Counting the levels of a donor with a Gaussian central cell

In the continuum in three dimensions, H = −½∇² + V(r) in atomic units, with V(r) = −1/r − 0.5e^(−r²). For E = −0.006, −0.01 and −0.024, limit the number N(ℓ) of levels below E with angular momentum ℓ, and the total Σ(2ℓ + 1)N(ℓ).

Limits and their constants are rounded outwards to the digits shown (lower ones down, upper ones up), before being turned into whole counts; bounds on q may have an extra margin. The tables' limits and the percentages come from the printed numbers.

In t = ln r, N(ℓ) counts the levels of −d²/dt² − q below −λ², where λ = ℓ + ½ and q = r²(E − V)/0.5. At E = −0.006, q = 2r − 0.012r² + r²e^(−r²), which peaks at r ≈ 83 and vanishes at 167. As q ≤ 83.34 ≤ 9.5², only ℓ ≤ 8 can count (Hardy). Each nodal interval needs its own share of ∫q₊^p dt, where q₊ = max(q, 0) (Bargmann for p = 1, otherwise Glaser–Martin–Grosse–Thirring):
∫q₊ dt ≈ 167.17, times 1/2, gives N ≤ 83.59/λ
∫q₊² dt ≈ 9261.1, times 3/16, gives N ≤ 1737/λ³
∫q₊⁴ dt ≈ 4.4092×10⁷, times 945/8192, gives N ≤ 5087000/λ⁷
∫√q₊ dt ≈ 28.888, times 2/π, gives N ≤ 18.40, as V is monotonic (Calogero–Cohn)
Solvable wells in t, with y ∝ r^b, give both limits. Morse's c + A(2y − y²) has ⌈(√A − √(λ² − c))/|b| − ½⌉ levels. A negative count means none. Interval arithmetic proves:
(a) Aimed at ℓ = 0, y = r/83 allows q ≥ 83(2y − y²), so N ≥ ⌈8.610 − λ⌉.
(b) Aimed at ℓ = 6, y = r/83 allows q ≤ 2.4 + 81(2y − y²), so N ≤ ⌈8.500 − √(λ² − 2.4)⌉ for λ² > 2.4.
(c) Aimed at ℓ = 0, y = (r/77)^(3/4) allows q ≤ 85(2y − y²), so N ≤ ⌈11.793 − 4λ/3⌉.
The table has the three integral limits that depend on λ, which are to be rounded down, and the lettered ones, which are to be rounded up. Then come the range that all the limits prove, Calogero and Cohn's included, and the true N from a validated node count.
ℓ | p=1 | p=2 | p=4 | (a) | (b) | (c) | proved | N
0 | 167.2 | 13900 | 652000000 | 8.11 | none | 11.13 | 9–12 | 9
1 | 55.8 | 515 | 298000 | 7.11 | none | 9.80 | 8–10 | 8
2 | 33.5 | 112 | 8340 | 6.11 | 6.54 | 8.46 | 7 | 7
3 | 23.9 | 40.6 | 791 | 5.11 | 5.37 | 7.13 | 6 | 6
4 | 18.6 | 19.1 | 137 | 4.11 | 4.28 | 5.80 | 5 | 5
5 | 15.2 | 10.5 | 33.5 | 3.11 | 3.23 | 4.46 | 4 | 4
6 | 12.9 | 6.33 | 10.4 | 2.11 | 2.19 | 3.13 | 3 | 3
7 | 11.2 | 4.12 | 3.82 | 1.11 | 1.17 | 1.80 | 2 | 2
8 | 9.84 | 2.83 | 1.59 | 0.11 | 0.15 | 0.46 | 1 | 1
The total, 285, is bracketed by 9 + 24 + 35 + 42 + 45 + 44 + 39 + 30 + 17 = 285 and 12 + 30 + 35 + 42 + 45 + 44 + 39 + 30 + 17 = 294. For ℓ ≤ 8, Bargmann alone allows 1459, and all the integrals 700. Numerically, as λ rises from ½, N drops at λ ≈ 0.73, 1.65, 2.63, 3.63, 4.63, 5.63, 6.63, 7.63 and 8.63. These have Σλ ≈ 41.79 and Σλ³ ≈ 1727, which are 50% and 99% of their Lieb–Thirring limits, 83.59 and 1737.

At E = −0.01, q = 2r − 0.02r² + r²e^(−r²), which peaks at r ≈ 50 and vanishes at 100. As q ≤ 50.01 ≤ 7.5², only ℓ ≤ 6 can count. The integrals are about 100.50, 3335.2, 5714300 and 22.424, so N ≤ 50.26/λ, 625.4/λ³, 659200/λ⁷ and 14.28.
(a) Aimed at ℓ = 0, y = r/50 allows q ≥ 50(2y − y²), so N ≥ ⌈6.571 − λ⌉.
(b) Aimed at ℓ = 4, y = r/50 allows q ≤ 0.37 + 50(2y − y²), so N ≤ ⌈6.572 − √(λ² − 0.37)⌉ for λ² > 0.37.
(c) Aimed at ℓ = 0, y = r/54 allows q ≤ 0.23 + 58(2y − y²), so N ≤ ⌈7.116 − √(λ² − 0.23)⌉.
ℓ | p=1 | p=2 | p=4 | (a) | (b) | (c) | proved | N
0 | 100.6 | 5010 | 84400000 | 6.07 | none | 6.98 | 7 | 7
1 | 33.6 | 186 | 38600 | 5.07 | 5.21 | 5.70 | 6 | 6
2 | 20.2 | 40.1 | 1090 | 4.07 | 4.15 | 4.67 | 5 | 5
3 | 14.4 | 14.6 | 103 | 3.07 | 3.13 | 3.65 | 4 | 4
4 | 11.2 | 6.87 | 17.7 | 2.07 | 2.12 | 2.65 | 3 | 3
5 | 9.14 | 3.76 | 4.33 | 1.07 | 1.11 | 1.64 | 2 | 2
6 | 7.74 | 2.28 | 1.35 | 0.07 | 0.11 | 0.64 | 1 | 1
The total is exactly 7 + 18 + 25 + 28 + 27 + 22 + 13 = 140.

At E = −0.024, q = 2r − 0.048r² + r²e^(−r²), which peaks at r ≈ 21 and vanishes at 41.7. As q ≤ 20.84 ≤ 5.5², only ℓ ≤ 4 can count. The integrals are about 42.167, 580.55, 172260 and 14.550, so N ≤ 21.09/λ, 108.9/λ³, 19880/λ⁷ and 9.27.
(a) Aimed at ℓ = 3, y = r/21 allows q ≥ −1.21 + 22(2y − y²), so N ≥ ⌈4.190 − √(λ² + 1.21)⌉.
(b) Aimed at ℓ = 0, y = r/19 allows q ≥ 19(2y − y²), so N ≥ ⌈3.858 − λ⌉.
(c) Aimed at ℓ = 3, y = r/21 allows q ≤ 0.86 + 20(2y − y²), so N ≤ ⌈3.973 − √(λ² − 0.86)⌉ for λ² > 0.86.
(d) Aimed at ℓ = 0, y = r/23 allows q ≤ 0.21 + 25(2y − y²), so N ≤ ⌈4.500 − √(λ² − 0.21)⌉.
ℓ | p=1 | p=2 | p=4 | (a) | (b) | (c) | (d) | proved | N
0 | 42.2 | 872 | 2550000 | 2.98 | 3.35 | none | 4.30 | 4–5 | 4
1 | 14.1 | 32.3 | 1170 | 2.32 | 2.35 | 2.80 | 3.08 | 3 | 3
2 | 8.44 | 6.97 | 32.6 | 1.45 | 1.35 | 1.66 | 2.05 | 2 | 2
3 | 6.03 | 2.54 | 3.09 | 0.52 | 0.35 | 0.60 | 1.04 | 1 | 1
4 | 4.69 | 1.20 | 0.54 | −0.45 | −0.65 | −0.43 | 0.03 | 0 | 0
The total, 30, is bracketed by 4 + 9 + 10 + 7 = 30 and 5 + 9 + 10 + 7 = 31.

Where the rounded working above lands on a short decimal, the bound is taken one unit further out, to allow for the digits not shown.